How much charge puts LiH³⁺'s 2pπ level at −25/18?

An electron in ℝ³ has H = −½Δ − λ(3/r_A + 1/r_B) in atomic units, with A and B fixed 0.6 apart. 2pπ is the lowest level with axial angular momentum 1. We enclose the coupling λ at which its energy is −25/18.

Bounds are rounded outwards (lower ones down, upper ones up), and the denominator ⟨P·WP⟩ is rounded down. Gaps come from the printed bounds.

Put ξ = (r_A+r_B)/0.6, η = (r_B−r_A)/0.6 and ψ = (x+iy)e^(−0.5ξ)P(ξ,η), with AB along z. Times 2r_Ar_B, the equation becomes LP = λWP, with W = 2.4ξ + 1.2η ≥ 1.2 and
LP = −(ξ²−1)(P_ξξ − P_ξ) − 4ξ(P_ξ − 0.5P) − (1−η²)(P_ηη − 0.25P) + 4ηP_η.
L is symmetric for the weight [(ξ²−1)(1−η²)]e^(−ξ), under which ξ and η are independent, with ⟨ξ⟩ = 7/2, ⟨ξ²⟩ = 15, ⟨ξ³⟩ = 155/2, ⟨ξ⁴⟩ = 473, ⟨η²⟩ = 1/5, ⟨η⁴⟩ = 3/35, ⟨η⁶⟩ = 1/21 and ⟨η⁸⟩ = 1/33.

λ is the lowest eigenvalue of this problem, and Temple's bound needs a floor ρ under the second. The values of 1/λ are the eigenvalues of the attraction relative to −½Δ + 25/18. For one charge Z they are (3/5)Z times 1/2 (once), 1/3, 1/4, …, from hydrogen's levels at m = 1. By Weyl's inequality, the sum's second is at most A's second plus B's first. So 1/λ₂ ≤ (9/5)(1/3) + (3/5)(1/2), and ρ = 10/9 will do. Adding the two top ones already gives λ ≥ 5/6.

L acts as
L(1) = 0.25 + 2ξ − 0.25η²,
L(η) = 4.25η + 2ξη − 0.25η³,
L(η²) = −2 + 10.25η² + 2ξη² − 0.25η⁴,
L(ξ) = −1 − 3.75ξ + 3ξ² − 0.25ξη²,
so P = 100 + ξ + 26η + 5η² has LP = 14 + 196.25ξ + 110.5η + 3ξ² + 52ξη + 26.25η² + 9.75ξη² − 6.5η³ − 1.25η⁴ and WP = 240ξ + 120η + 2.4ξ² + 63.6ξη + 31.2η² + 12ξη² + 6η³.
Then ⟨P·LP⟩/⟨P·WP⟩ ≈ 81334.752/95610.102, the mean, is between 0.850692 and 0.850693, so λ ≤ 0.850693. The residual f = LP − 0.85WP is
14 − 7.75ξ + 8.5η + 0.96ξ² − 2.06ξη − 0.27η² − 0.45ξη² − 11.6η³ − 1.25η⁴.
Averaged over η, f² is about 195.53 − 219.86ξ + 88.894ξ² − 15.053ξ³ + 0.92160ξ⁴, and its exact coefficients give ⟨f²⟩ ≤ 28.8. The variance is at most ⟨f²/W⟩/⟨P·WP⟩, and W ≥ 1.2 puts that under 28.8/(1.2×95610.102) ≤ 0.000252. Temple's bound, mean − variance/(ρ − mean), is λ ≥ 0.850692 − 0.000252/(10/9 − 0.850693) ≥ 0.84972.

Goerisch's device recovers what W ≥ 1.2 wastes: for any polynomial w, ⟨f²/W⟩ ≤ 2⟨fw⟩ − ⟨Ww²⟩ + ⟨(f−Ww)²⟩/1.2. From 24.0 at w = 0, the best w of degrees (0,1) in ξ and η gives 18.8 (λ ≥ 0.849936), (1,2) gives 9.88 (λ ≥ 0.850295), (1,4) gives 8.98 (λ ≥ 0.850331), (2,6) gives 4.55 (λ ≥ 0.850509) and (4,8) gives 2.67 (λ ≥ 0.850584).

At w = 0, dropping any term but the 100 from 100 + ξ + 26η + 5η² leaves [0.771, 0.857] without 26η, [0.8456, 0.8509] without 5η² and [0.8490, 0.8508] without ξ.

Lehmann's method maximizes Temple's bound over all P of given degrees in ξ and η, still with ρ = 10/9. The small w has the same degrees as P, and the large w, which the gap refers to, one more in ξ and two more in η. Each row raises whichever degree turns out to help more.
degrees | λ ≥ (small w) | λ ≥ (large w) | λ ≤ | gap/λ | time
(0,0) | 0.771 | 0.837 | 0.858 | 2.5% | 3 ms
(0,1) | 0.8454 | 0.8494 | 0.8510 | 0.19% | 6 ms
(0,2) | 0.84929 | 0.85019 | 0.85079 | 0.071% | 9 ms
(1,2) | 0.85030 | 0.85051 | 0.85068 | 0.020% | 20 ms
(2,2) | 0.850522 | 0.850607 | 0.850667 | 0.0071% | 20 ms
(3,2) | 0.850583 | 0.850636 | 0.850664 | 0.0033% | 40 ms
(4,2) | 0.850603 | 0.850646 | 0.850664 | 0.0021% | 50 ms
(4,3) | 0.8506493 | 0.8506552 | 0.8506624 | 0.00085% | 0.1 s
(5,3) | 0.8506567 | 0.8506591 | 0.8506622 | 0.00036% | 0.1 s

By scaling, charges 3 and 1 at the distance 0.6λ have the energy (−25/18)/λ². By the virial theorem, distance times energy falls as they part, so LiH³⁺ at 0.6 has 2pπ below (−25/18)/0.850663 ≤ −1.632.